Band minimum with anisotropic spin–orbit coupling, in a rectangular lattice with plane group pm

A spin-½ particle in the infinite plane has H = p² + p₁σy − 0.5 p₂σx + V, where p₁ and p₂ are the components of −i∇ along ∇x and across it (on the side of ∇y), and

V = 0.1 C₁ + 0.1 C₂ + 0.1 C₃
C₁ = cos y
C₂ = sin y
C₃ = cos x cos y

The coordinates are the phases bᵢ·r of the cell's reciprocal basis, so ∇² = ∂x² + 0.75∂y², with energies in units of ħ²b₁²/2m. Reciprocal vectors G = (h, j) have integer entries, and |G|² = h² + 0.75j². Bound its least energy E₁ over all Bloch vectors.

Bounds are rounded outwards (lower ones down, upper ones up), and squared distances are rounded up. Percentages come from the printed numbers.

Term by term V ≥ −(0.1×1 + 0.1×1 + 0.1×1) = −0.3, and subdividing the cell proves V ≥ v = −0.224. First bound E₀, the least energy of p² + V, whose eigenfunction is positive and so fully symmetric.

function | t = p² | mean square
f₁ = 1 | 0 | 1
f₂ = cos y | 0.75 | 1/2
f₃ = sin y | 0.75 | 1/2
f₄ = cos x | 1 | 1/2
f₅ = cos x cos y | 1.75 | 1/4
f₆ = cos 2y | 3 | 1/2
f₇ = sin 2y | 3 | 1/2
f₈ = cos x cos 2y | 4 | 1/4

C₁f₁ = f₂
C₂f₁ = f₃
C₃f₁ = f₅
Vf₁ = 0.1 f₂ + 0.1 f₃ + 0.1 f₅
C₁f₂ = (1/2) f₁ + (1/2) f₆
C₂f₂ = (1/2) f₇
C₃f₂ = (1/2) f₄ + (1/2) f₈
Vf₂ = 0.05 f₁ + 0.05 f₄ + 0.05 f₆ + 0.05 f₇ + 0.05 f₈

Orthogonal to f₁ and f₂, p² + V ≥ t + v ≥ 0.75 − 0.224 = 0.526. So E = −0.018 is a lower bound if the Schur complement of p² + V − E on f₁ and f₂ is nonnegative. Each other function lowers that by at most the product of its couplings over t + v − E, which leaves [[a, b], [b, c]], with
a = 0.018 − 0.005/0.544 − 0.0025/1.544 ≥ 0.0071
c = 0.384 − 0.00125/0.794 − 0.0025/2.794 − 0.000625/3.794 ≥ 0.3813
b = 0.05
As a > 0 and ac ≥ b², E₀ ≥ −0.018. From above, f₁ + u f₂ has energy (0.1 u + 0.375 u²)/(1 + 0.5 u²), and u = −0.13 gives E₀ ≤ −0.006. More functions give −0.0146 ≤ E₀ ≤ −0.0145.

Without V the least energy is min [p² − |p|] = −0.25, so E₁ ≥ −0.474. Multiplying the minimizing spinor plane wave by that eigenfunction gives E₁ ≤ E₀ − 0.25 ≤ −0.264. Completing squares, H = (p₁ + 0.5σy)² + (p₂ − 0.25σx)² − 0.3125 + V. A gauge field, even a matrix one, can't bring the kinetic energy below that of the spinor's modulus, so this diamagnetic inequality gives E₁ ≥ E₀ − 0.3125 ≥ −0.328. Or give a share s of p² to the spin terms and the rest to V, and add the two parts' least energies. These rows include the best of s = 0.1, 0.2, …, 0.9:

s | spin part ≥ | lattice part ≥ | E₁ ≥
0.7 | −0.358 | −0.044 | −0.402
0.9 | −0.278 | −0.092 | −0.370

V's symmetries, with the spin turned to match, and time reversal leave 1/4 of the zone, a quadrilateral with corners Γ = (0, 0), Y = (0, 1/2), X = (1/2, 0) and S = (1/2, 1/2). Keep 82 spinor waves, and use H ≥ p² − |p| − 0.224 on the rest, with |p| ≥ |G| − max |k|, in a Schur complement at energy 0.5, to get a lower matrix. Cut the domain into cells, and let μ be the lower matrix's least eigenvalue at k, which is at most the lowest band there. For any point c, μ − |k − c|² is concave in k, so its least value at the corners bounds the whole cell. With rounded entries, eight triangles give E₁ ≥ −0.269:

corners | μ there | c | squared distance to c | least difference
Γ, Y, S | −0.028, −0.049, −0.179 | (0.34, 0.34) | 0.203, 0.135, 0.045 | −0.231
Γ, (1/4, 0), (1/4, 1/4) | −0.028, −0.206, −0.185 | (0.25, 0.07) | 0.067, 0.004, 0.025 | −0.210
(1/4, 0), (3/8, 1/8), (1/4, 1/4) | −0.206, −0.245, −0.185 | (3/8, 1/8) | 0.028, 0, 0.028 | −0.245
(1/4, 0), X, (3/8, 1/8) | −0.206, −0.267, −0.245 | (0.49, 0.01) | 0.058, 0.001, 0.024 | −0.269
(1/4, 1/4), (3/8, 1/8), (1/2, 1/4) | −0.185, −0.245, −0.237 | (0.42, 0.17) | 0.034, 0.004, 0.012 | −0.249
(1/4, 1/4), (1/2, 1/4), S | −0.185, −0.237, −0.179 | (0.48, 0.25) | 0.053, 0.001, 0.048 | −0.238
(3/8, 1/8), X, (1/2, 1/8) | −0.245, −0.267, −0.260 | (0.5, 0.03) | 0.023, 0.001, 0.007 | −0.268
(3/8, 1/8), (1/2, 1/8), (1/2, 1/4) | −0.245, −0.260, −0.237 | (0.5, 0.12) | 0.016, 0.001, 0.013 | −0.261

Ritz's value at about (0.498, 0.002), found by the bisection below, gives E₁ ≤ −0.266805. The slack is the distance to the best upper bound, as a share of E₀ − E₁ ≈ 0.252. Now bisect the worst cell repeatedly, each half keeping its parent's bound if that is better. Here the corner values and distances aren't rounded.

method | E₁ ≥ | slack | time
diamagnetic | −0.328 | 24% | –
sharing, s = 0.9 | −0.370 | 41% | –
two triangles | −0.281 | 5.6% | 15 ms
eight triangles | −0.26716 | 0.14% | 92 ms
30 triangles | −0.266807 | 0.00079% | 0.4 s

So −0.266807 ≤ E₁ ≤ −0.266805. At Γ the band is at least −0.028, so the minimum isn't there. The spin terms gain between 1.00 and 1.01 times what they do without V. At other couplings:

spin–orbit terms times | E₀ − E₁ | without V | a near-best k
0.5 | [0.063, 0.064] | 0.063 | (0.25, 0)
1 | [0.252, 0.253] | 0.250 | (0.50, 0.002)
1.5 | [0.565, 0.566] | 0.563 | (0.25, 0)